Bounds from concavity in the t–J model on the two-leg ladder at n = 1/3

Spin-½ electrons move on an infinite one-dimensional lattice with sites A and B in each cell, and the operators c are projected so that no site is doubly occupied. Each cell's bonds, with the far end's cell offset in brackets, are of two types:
  α (legs): A–A(1), B–B(1), with t = 1, J = 0.4
  β (rungs): A–B, with t = 2, J = 1.6
Each site has three bonds.

  H = Σ_bonds [−t T_ij + J(S_i·S_j − (1/4) n_i n_j)],

with T_ij = Σ_σ (c†_iσ c_jσ + h.c.), n_i = n_i↑ + n_i↓ and S_i the spin at i. There are n = 1/3 electrons per site, or 2/3 per cell, and e is the ground-state energy per site. Let x = 2 be the hopping on the β bonds. What do energy bounds at other values of x prove about w = ⟨∂H/∂x⟩ per site, in any ground state at x = 2?

Bounds on e and w are rounded outwards (lower ones down, upper ones up). Gaps come from the printed numbers.

Here w = −0.5⟨T_ij on β bonds⟩, averaged over equivalent terms. The ground state at x = 2 is a trial state at any other x, so e(x) ≤ e(2) + (x − 2)w. A lower bound at a larger x therefore limits w from below, and one at a smaller x from above.

Lower bounds come from Anderson's argument. In a symmetry-averaged state equivalent terms have equal means, so one cell of H − μ Σ n_i has the same mean as any cluster operator h with the same total coefficient for each type of term. That mean is at least the lowest level of h over all particle numbers. All sites are equivalent. The coefficients are optimized on the sites A0 B0 A1 B1 A2, and then on A0 B0 A1 B1 A2 B2 A3 B3 A4 B4, there with T_ij and S_i·S_j allowed on further pairs, in 4 s a point. Sites are named by position, so B1 is site B of cell 1. Upper bounds are from matrix-product states of bond dimension up to 56. The gap between the two is given relative to the energy that the upper bound gains over uncorrelated sites, filled at random.

At x = 2, with sites numbered from 1 as listed, the coefficients on five sites, at μ = −2.65, round to
  h = −0.89 T_13 − 0.37 T_24 − 0.74 T_35 − 0.85 T_12 − 1.15 T_34 + 0.29 S_1·S_3 + 0.08 S_2·S_4 + 0.43 S_3·S_5 + 0.81 S_1·S_2 + 0.79 S_3·S_4 − 0.1 n_1 n_3 + 0.18 n_2 n_4 − 0.28 n_3 n_5 − 0.22 n_1 n_2 − 0.18 n_3 n_4 + 1.17 n_1 + 0.81 n_2 + 1.87 n_3 + 0.93 n_4 + 0.52 n_5.
With 0, 1, 2, … electrons the lowest levels are about 0.00, −0.567, −0.568, 0.04, 1.29, 3.43. The proved minimum gives e ≥ [−0.5682 − 2.65 × 2/3]/2 ≥ −1.1675. A separate certificate, not shown, has less rounded coefficients, and its own minimum over all particle numbers gives −1.1674.

At x = 4, the coefficients on five sites, at μ = −3.96, round to
  h = −0.52 T_13 − 0.96 T_24 − 0.52 T_35 − 1.87 T_12 − 2.13 T_34 − 0.09 S_1·S_3 + 0.49 S_2·S_4 + 0.4 S_3·S_5 + 0.95 S_1·S_2 + 0.65 S_3·S_4 + 0.4 n_1 n_3 − 0.36 n_2 n_4 − 0.24 n_3 n_5 − 0.4 n_1 n_2 + 1.49 n_1 + 2.02 n_2 + 1.95 n_3 + 2.07 n_4 + 0.39 n_5.
The levels are about 0.00, −0.912, −0.912, −0.42, 2.17, 6.03. The proved minimum gives e ≥ [−0.9123 − 3.96 × 2/3]/2 ≥ −1.7762. A separate certificate with less rounded coefficients gives −1.7761.

The table's other lower bounds, including all those on 10 sites, come from separate certificates that are not shown. Unless stated otherwise, what follows uses the better lower bound in each row.
x | lower bound, 5 sites | lower bound, 10 sites | upper bound | uncorrelated sites | gap
0 | −0.7726 | −0.6784 | – | – | –
0.5 | −0.8123 | −0.7237 | – | – | –
1 | −0.9075 | −0.8246 | −0.8000 | −0.0333 | 3.2%
1.5 | −1.0302 | −0.9499 | – | – | –
2 | −1.1674 | −1.0889 | −1.0650 | −0.0333 | 2.3%
3 | −1.4641 | −1.3897 | – | – | –
4 | −1.7761 | −1.7053 | −1.6842 | −0.0333 | 1.3%
6 | −2.4192 | −2.3537 | – | – | –
8 | −3.0733 | −3.0111 | – | – | –

The chords from x = 2 are:
  to 0: w ≤ (−1.0650 + 0.6784)/2 ≤ −0.193
  to 0.5: w ≤ (−1.0650 + 0.7237)/1.5 ≤ −0.227
  to 1: w ≤ (−1.0650 + 0.8246) ≤ −0.240
  to 1.5: w ≤ (−1.0650 + 0.9499)/0.5 ≤ −0.230
  to 3: w ≥ (−1.3897 + 1.0650) ≥ −0.325
  to 4: w ≥ (−1.7053 + 1.0650)/2 ≥ −0.321
  to 6: w ≥ (−2.3537 + 1.0650)/4 ≥ −0.323
  to 8: w ≥ (−3.0111 + 1.0650)/6 ≥ −0.325
So −0.321 ≤ w ≤ −0.240, from x = 4 and 1. The trial state has −0.290 (uncertified). With five sites the range is −0.335 to −0.168. The short chord to 3 is not the best, and over so small a step the gap 0.0239 amounts to 0.024 in w.

At x = 1 the best chords go to 2 and 0.5: w ≥ (−1.0889 + 0.8000) ≥ −0.289 and w ≤ (−0.8000 + 0.7237)/0.5 ≤ −0.152, against −0.231 in the trial state.
At x = 4 the best chords go to 8 and 2: w ≥ (−3.0111 + 1.6842)/4 ≥ −0.332 and w ≤ (−1.6842 + 1.0889)/2 ≤ −0.297, against −0.321 in the trial state.
Thus w falls by at least 0.008 from x = 1 to 4. Concavity also fills in the table: e(2.5) is at least the average of −1.0889 and −1.3897, so at least −1.2393, and at most −1.0650 + 0.5 × (−0.240) ≤ −1.1850.